5 + 8 unequal charges on the sphere S² with the logarithmic repulsion −ln r

13 classical particles lie on the unit sphere in ℝ³: 5 of kind A with charge q = 1 and 8 of kind B with charge q = 10. A pair at chord distance r has the energy qq′ times −ln r. Enclose the lowest total energy E₀.

Bounds are rounded outwards (lower ones down, upper ones up). Unless stated otherwise, gaps come from the printed bounds.

With t = x·y = 1 − r²/2, two unit charges have f(t) = −½ ln(2 − 2t). The zonal polynomials of S² are P₁ = t, P₂ = (3t² − 1)/2, P₃ = (5t³ − 3t)/2, P₄ = (35t⁴ − 30t² + 3)/8, … By the addition theorem, Σ_ij z_i z_j P_k(t_ij) ≥ 0 for any weights z.

First take z = q. Then any h = Σ c_k P_k ≤ f with c₁, c₂, … ≥ 0 gives E₀ ≥ [7225c₀ − 805h(1)]/2, as Σq = 85 and Σq² = 805. That is the Delsarte–Yudin problem for M = 1445/161 ≈ 8.975 equal particles. If their low multipoles vanished, a particle's partners would have Σ t^j = M⟨t^j⟩ − 1, with the uniform average ⟨t^j⟩, that is −1, 1.9917, −1, 0.795, … The best h of degree m touches f at the nodes t of their Gauss or Radau rule, with weights w, and proves 402.5 Σ w f. The table uses the unrounded t and w.
m | t (w) | f(t) | lower bound
1 | −0.125 (7.98) | −0.4056 | −1303
2 | −1 (1.87), 0.142 (6.11) | −0.6931, −0.2699 | −1184.7
3 | −0.691 (3.37), 0.289 (4.6) | −0.6091, −0.1763 | −1153.32

A single h touches f at the same t for all pairs, whatever their charges. Instead give pairs of the kinds a and b their own h_ab = c_ab + Σ G_k[a, b] P_k ≤ f. If the matrices G_k are positive semidefinite, each multipole term T_k = ½ Σ_ij q_i q_j G_k[a_i, a_j] P_k(t_ij) is nonnegative, and E is a constant plus Σ_pairs qq′(f − h_ab) + Σ T_k. A certificate of degree 4, checked in interval arithmetic, is
h_AA = −0.26985 + 0.7079 P₁ + 0.3602 P₂ + 0.2633 P₃ + 0.1876 P₄
h_AB = −0.23395 + 0.6426 P₁ + 0.2609 P₂ + 0.1076 P₃ + 0.0301 P₄
h_BB = −0.25565 + 0.5834 P₁ + 0.189 P₂ + 0.0505 P₃ + 0.0049 P₄
The G_k pass an exact positivity test, with determinants 5.4×10⁻⁵, 9.0×10⁻⁶, 0.0017, 1.3×10⁻⁵. The constant is qq′c_ab for each pair, less ½q² Σ_k G_k[a, a] for each particle:
E₀ ≥ 10 × (−0.26985) + 400 × (−0.23395) + 2800 × (−0.25565) − 2.5 × 1.519 − 400 × 0.8278 = −1147.016.

Semidefinite programs give the best certificates. The middle columns are the dual optimum's nearest shell with at least 0.05 partners, as t (partners), and are uncertified.
degree | A around A | A around B | B around B | lower bound | seconds
1 | 0.09 (4) | −0.019 (5) | −0.141 (7) | −1301 | 0.06
2 | 0.457 (4) | 0.304 (3.69) | 0.115 (5.4) | −1182.6 | 0.07
4 | 0.861 (2.3) | 0.563 (2.23) | 0.241 (4.23) | −1146.93 | 0.2
5 | 0.886 (2.38) | 0.556 (2.23) | 0.243 (4.21) | −1146.63 | 0.2
6 | 0.894 (2.16) | 0.57 (2.16) | 0.242 (4.22) | −1146.37 | 0.2
10 | 0.929 (0.89) | 0.603 (2.08) | 0.246 (4.09) | −1145.571 | 0.3
18 | 0.932 (0.75) | 0.605 (2.1) | 0.246 (4.09) | −1145.556 | 0.7

The best of 800 numerical descents (point group Cs) has its nearest pairs in these ranges (up to four in a row).
pairs | t (partners) | energy of all such pairs
A around A | 0.95 to 0.93 (1.6), −0.94 to −1 (2.4) | −0.0317
A around B | 0.67 to 0.6 (1.13), 0.5 (0.25), 0.44 to 0.32 (1.13), −0.33 to −0.41 (0.75) | −105.3966
B around B | 0.29 to 0.24 (4), −0.42 to −0.49 (1), −0.78 to −0.79 (2) | −1039.4109
So −1145.556 ≤ E₀ ≤ −1144.839. Relative to the correlation energy (the 524.8 saved over random positions), the gap is 1.6% with a single h of degree 3, and with matrices 30% at degree 1, 7.2% at 2, 0.40% at 4, 0.34% at 5, 0.29% at 6, 0.14% at 10 and 0.14% at 18.

From unrounded values, the last gap comes from T₇ (26%), f − h on AB pairs (24%), T₈ (16%), f − h on BB pairs (8%) and other terms, each no larger (26% in all). In the degree-18 certificate, the top eigenvectors of G₁, G₂, …, times the charges, weight a B 8.99, 7.07, 4.65, 1.55, 0.09, −1.29, −1.31, −1.39 times as much as an A, against the charge ratio 10.